Density-matrix bounds for ZnF⁻ as its bond stretches, (8e, 7o)

The bond length is set to r = 1.6, 1.86, 2.2, 2.7, 3.2, 3.7 and 4.7 Å. At each point H is the Coulomb Hamiltonian of 8 electrons in the 7 natural orbitals of a ¹A₁ CASSCF/cc-pVDZ solution, with 16 inner orbitals (9 a₁, 1 a₂, 3 b₁, 3 b₂) kept full. This finite model is defined by its integrals in double precision, and its lower bounds say nothing about the continuum.

Orbitals at 1.86 Å (C2v labels; outer means beyond the valence shells):
1 (a₁): F 2sσ
2 (b₁), 3 (b₂): F 2pπ
4 (a₁): F 2pσ
5 (a₁): partly outer F pσ
6 (b₁), 7 (b₂): outer F pπ

E(r) is H's lowest singlet eigenvalue, in millihartree (mEh) from −1877.316 hartree. The correlation energy will mean its depth below the restricted Hartree–Fock solution of H that is reached from Φ, the closed-shell determinant of these orbitals with most weight in that state. How do the lower bounds hold up along this path, and do MP2 or coupled cluster fall below them?

Energy bounds are rounded outwards (lower ones down, upper ones up), and MP2, CCSD and CCSD(T) energies towards E. The bounds' gaps, and the percentages that follow, come from the printed numbers.

⟨H⟩ is linear in the one- and two-electron density matrices (the moments), so its minimum under conditions that every state obeys is a lower bound, here certified in interval arithmetic. The minimizing moments are called the optimum. With annihilators a, occupations n = a†a and their total N, ⟨B†B⟩ ≥ 0 for any linear combination B of monomials aa (D), a†a† (Q) or a†a (G). For aaa (T1) or a†aa (T2), the three-electron terms cancel in ⟨B†B + BB†⟩ ≥ 0. The moments are spin-invariant, and obey the sum rules ⟨X(N − 8)⟩ = ⟨XS_z⟩ = 0 for X = 1 or a†a.

Full CI gives the trial state Ψ (¹A₁), which is numerically exact, so the gaps below are the lower bounds' own slack.
r | natural occupations | weight of Φ | correlation energy | E ≤
1.6 Å | 2.00 1.98 1.98 1.98 0.02 0.02 0.02 | 0.97 | 95.3 | −61.587
1.86 Å | 2.00 1.98 1.98 1.98 0.02 0.02 0.02 | 0.97 | 98.1 | −97.868
2.2 Å | 2.00 1.98 1.98 1.98 0.02 0.02 0.02 | 0.97 | 98.9 | −83.141
2.7 Å | 2.00 1.98 1.98 1.98 0.02 0.02 0.02 | 0.97 | 96.7 | −47.381
3.2 Å | 2.00 1.98 1.98 1.98 0.02 0.02 0.02 | 0.97 | 94.0 | −22.420
3.7 Å | 2.00 1.98 1.98 1.98 0.02 0.02 0.02 | 0.97 | 92.1 | −8.143
4.7 Å | 2.00 1.99 1.99 1.98 0.02 0.01 0.01 | 0.98 | 88.6 | 6.802

Lower bounds, with each gap as a share of the correlation energy:
r | DQ | DQG | DQG+T1 | DQG+T1+T2
1.6 Å | −536 (498%) | −63.341 (1.8%) | −63.030 (1.5%) | −61.770 (0.19%)
1.86 Å | −588 (500%) | −99.733 (1.9%) | −99.423 (1.6%) | −98.069 (0.20%)
2.2 Å | −575 (497%) | −85.036 (1.9%) | −84.723 (1.6%) | −83.349 (0.21%)
2.7 Å | −526 (495%) | −49.195 (1.9%) | −48.881 (1.6%) | −47.575 (0.20%)
3.2 Å | −486 (493%) | −24.104 (1.8%) | −23.810 (1.5%) | −22.596 (0.19%)
3.7 Å | −461 (492%) | −9.731 (1.7%) | −9.449 (1.4%) | −8.307 (0.18%)
4.7 Å | −428 (491%) | 5.464 (1.5%) | 5.701 (1.2%) | 6.657 (0.16%)
mean seconds | 0.1 | 0.2 | 0.4 | 1.7

Next is the DQG optimum, uncertified. An eigenvalue is the least value of a condition's mean square over B with coefficients of norm 1 (– if above −10⁻⁵).
r | DQG gap | largest difference from Ψ's occupations | T1 eigenvalue | T2 eigenvalue | gap closed by T1
1.6 Å | 1.754 | 0.0008 | −0.00033 | −0.00048 | 18%
1.86 Å | 1.865 | 0.0009 | −0.00033 | −0.00052 | 17%
2.2 Å | 1.895 | 0.0015 | −0.00035 | −0.00052 | 17%
2.7 Å | 1.814 | 0.0016 | −0.00035 | −0.00054 | 17%
3.2 Å | 1.684 | 0.0014 | −0.00033 | −0.00052 | 17%
3.7 Å | 1.588 | 0.0013 | −0.00032 | −0.00049 | 18%
4.7 Å | 1.338 | 0.0008 | −0.00028 | −0.00038 | 18%

At 1.86 Å, Ψ has the leading weights |2222000⟩ 0.972, |2121110⟩ 0.0057, |2211101⟩ 0.0057 (digits are occupations of that point's natural orbitals, in order). The DQG optimum violates T2, for example on orbitals 1 [F 2sσ] and 6 [outer F pπ]. For B = a†₁↓a₆↑a₁↑ (braces are anticommutators), {B†, B} = n₁↑(1−n₁↓)n₆↑ + (1−n₁↑)n₁↓(1−n₆↑) = n₁↓ − n₁↑n₁↓ + n₁↑n₆↑ − n₁↓n₆↑ has the mean 0.00003 in Ψ, but −0.00007 in that optimum. Alone, this inequality gives E ≥ −99.704, closing 1.6% of the gap.

That optimum also violates T1, for example on orbitals 4 [F 2pσ], 5 [partly outer F pσ] and 6 [outer F pπ]. Take B₁ = a₆↓a₆↑a₄↑ and B₂ = a₅↓a₅↑a₄↑.
rounded mean of | Ψ | DQG
{B₁†, B₁} = n₄↑n₆↑n₆↓ + (1−n₄↑)(1−n₆↑)(1−n₆↓) = 1 − n₄↑ − n₆↑ − n₆↓ + n₄↑n₆↑ + n₄↑n₆↓ + n₆↑n₆↓ | 0.01028 | 0.01071
{B₂†, B₂} = n₄↑n₅↑n₅↓ + (1−n₄↑)(1−n₅↑)(1−n₅↓) | 0.00030 | −0.00002
{B₁†, B₂} = [n₄↑ + (1−n₄↑)]a†₆↑a†₆↓a₅↓a₅↑ = a†₆↑a†₆↓a₅↓a₅↑ | 0.00103 | 0.00091
The last column's −0.00002 for B₂ is already impossible, and the cross term makes it worse. For B = B₁ − 7B₂, ⟨B†B + BB†⟩ = 0.01071 − 49×0.00002 − 14×0.00091 = −0.00301, against 0.01056 in Ψ. Alone, this 2×2 block gives E ≥ −99.731, closing 0.1% of the gap.

At 2.2 Å, where the DQG gap is largest in mEh, Ψ has the leading weights |2222000⟩ 0.971, |2121110⟩ 0.0058, |2211101⟩ 0.0058. The DQG optimum violates T2, for example on orbitals 2, 3 [F 2pπ], 5 [partly outer F pσ] and 6, 7 [outer F pπ]. Take B₁ = a†₅↓a₇↑a₃↑ and B₂ = a†₅↓a₆↑a₂↑.
rounded mean of | Ψ | DQG
{B₁†, B₁} = n₃↑(1−n₅↓)n₇↑ + (1−n₃↑)n₅↓(1−n₇↑) = n₅↓ − n₃↑n₅↓ + n₃↑n₇↑ − n₅↓n₇↑ | 0.00032 | −0.00005
{B₂†, B₂} = n₂↑(1−n₅↓)n₆↑ + (1−n₂↑)n₅↓(1−n₆↑) | 0.00032 | −0.00005
{B₁†, B₂} = [(1−n₅↓) + n₅↓]a†₃↑a†₇↑a₆↑a₂↑ = a†₃↑a†₇↑a₆↑a₂↑ | 0.00011 | 0.00015
The last column's −0.00005 for B₁ is already impossible, and the cross term makes it worse. For B = B₁ − B₂, ⟨B†B + BB†⟩ = −0.00005 − 0.00005 − 2×0.00015 = −0.00040, against 0.00042 in Ψ. Alone, this 2×2 block gives E ≥ −85.020, closing 0.8% of the gap.

That optimum also violates T1, for example on orbitals 2, 3 [F 2pπ] and 6, 7 [outer F pπ]. Take B₁ = a₇↑a₃↓a₂↑ and B₂ = a₆↑a₂↓a₂↑.
rounded mean of | Ψ | DQG
{B₁†, B₁} = n₂↑n₃↓n₇↑ + (1−n₂↑)(1−n₃↓)(1−n₇↑) = 1 − n₂↑ − n₃↓ − n₇↑ + n₂↑n₃↓ + n₂↑n₇↑ + n₃↓n₇↑ | 0.00619 | 0.00612
{B₂†, B₂} = n₂↑n₂↓n₆↑ + (1−n₂↑)(1−n₂↓)(1−n₆↑) | 0.00027 | −0.00003
{B₁†, B₂} = [n₂↑ + (1−n₂↑)]a†₃↓a†₇↑a₆↑a₂↓ = a†₃↓a†₇↑a₆↑a₂↓ | 0.00050 | 0.00074
The last column's −0.00003 for B₂ is already impossible, and the cross term makes it worse. For B = B₁ − 5B₂, ⟨B†B + BB†⟩ = 0.00612 − 25×0.00003 − 10×0.00074 = −0.00203, against 0.00794 in Ψ. Alone, this 2×2 block gains next to nothing.

At 4.7 Å, Ψ has the leading weights |2222000⟩ 0.977, |2121110⟩ 0.0048, |2211101⟩ 0.0048. The DQG optimum violates T1, for example on orbitals 1 [F 2sσ], 2 [F 2pπ] and 6 [outer F pπ]. Take B₁ = a₂↑a₁↓a₁↑ and B₂ = a₆↓a₆↑a₂↑.
rounded mean of | Ψ | DQG
{B₁†, B₁} = n₁↑n₁↓n₂↑ + (1−n₁↑)(1−n₁↓)(1−n₂↑) = 1 − n₁↑ − n₁↓ − n₂↑ + n₁↑n₁↓ + n₁↑n₂↑ + n₁↓n₂↑ | 0.99239 | 0.99231
{B₂†, B₂} = n₂↑n₆↑n₆↓ + (1−n₂↑)(1−n₆↑)(1−n₆↓) | 0.00023 | 0.00005
{B₁†, B₂} = [n₂↑ + (1−n₂↑)]a†₁↑a†₁↓a₆↓a₆↑ = a†₁↑a†₁↓a₆↓a₆↑ | −0.00833 | −0.00990
In the last column the cross term's size exceeds the Cauchy–Schwarz limit √(0.99231×0.00005) = 0.00704. For B = B₁ + 70B₂, ⟨B†B + BB†⟩ = 0.99231 + 4900×0.00005 − 140×0.00990 = −0.14869, against 0.95319 in Ψ. Alone, this 2×2 block gains next to nothing.

MP2, CCSD (iterated from the CISD amplitudes) and CCSD(T) are floating-point values for the same H, on the restricted Hartree–Fock solution that Φ relaxes to. A value below a lower bound is marked with the first rung that shows it. A ? means that the printed bounds do not decide. Unmarked values lie above E.
r | HOMO–LUMO gap (hartree) | MP2 | CCSD | CCSD(T)
1.6 Å | 1.76 | −61.661 ? | −60.91 | −61.28
1.86 Å | 1.62 | −98.22 < DQG+T1+T2 | −97.14 | −97.53
2.2 Å | 1.54 | −83.70 < DQG+T1+T2 | −82.41 | −82.79
2.7 Å | 1.53 | −47.72 < DQG+T1+T2 | −46.73 | −47.05
3.2 Å | 1.58 | −22.340 | −21.86 | −22.11
3.7 Å | 1.62 | −7.72 | −7.64 | −7.85
4.7 Å | 1.77 | 7.81 | 7.22 | 7.06
MP2 is below this H's exact energy at 1.86 Å, 2.2 Å and 2.7 Å, at 2.2 Å by at least −83.349 − (−83.70) = 0.351 mEh (0.35% of the correlation energy).

One point's lower bound and another's upper bound enclose E(4.7 Å) − E(1.86 Å), which the trial energies put at 104.67.
conditions | at least | at most | width over that
DQG | 5.464 − (−97.868) = 103.332 | 6.802 − (−99.733) = 106.535 | 3.1%
DQG+T1 | 5.701 − (−97.868) = 103.569 | 6.802 − (−99.423) = 106.225 | 2.5%
DQG+T1+T2 | 6.657 − (−97.868) = 104.525 | 6.802 − (−98.069) = 104.871 | 0.33%
DQG proves that 1.86 Å is the lowest of these points in this orbital space, whereas DQ cannot rule out 1.6 Å, 2.2 Å, 2.7 Å, 3.2 Å, 3.7 Å or 4.7 Å.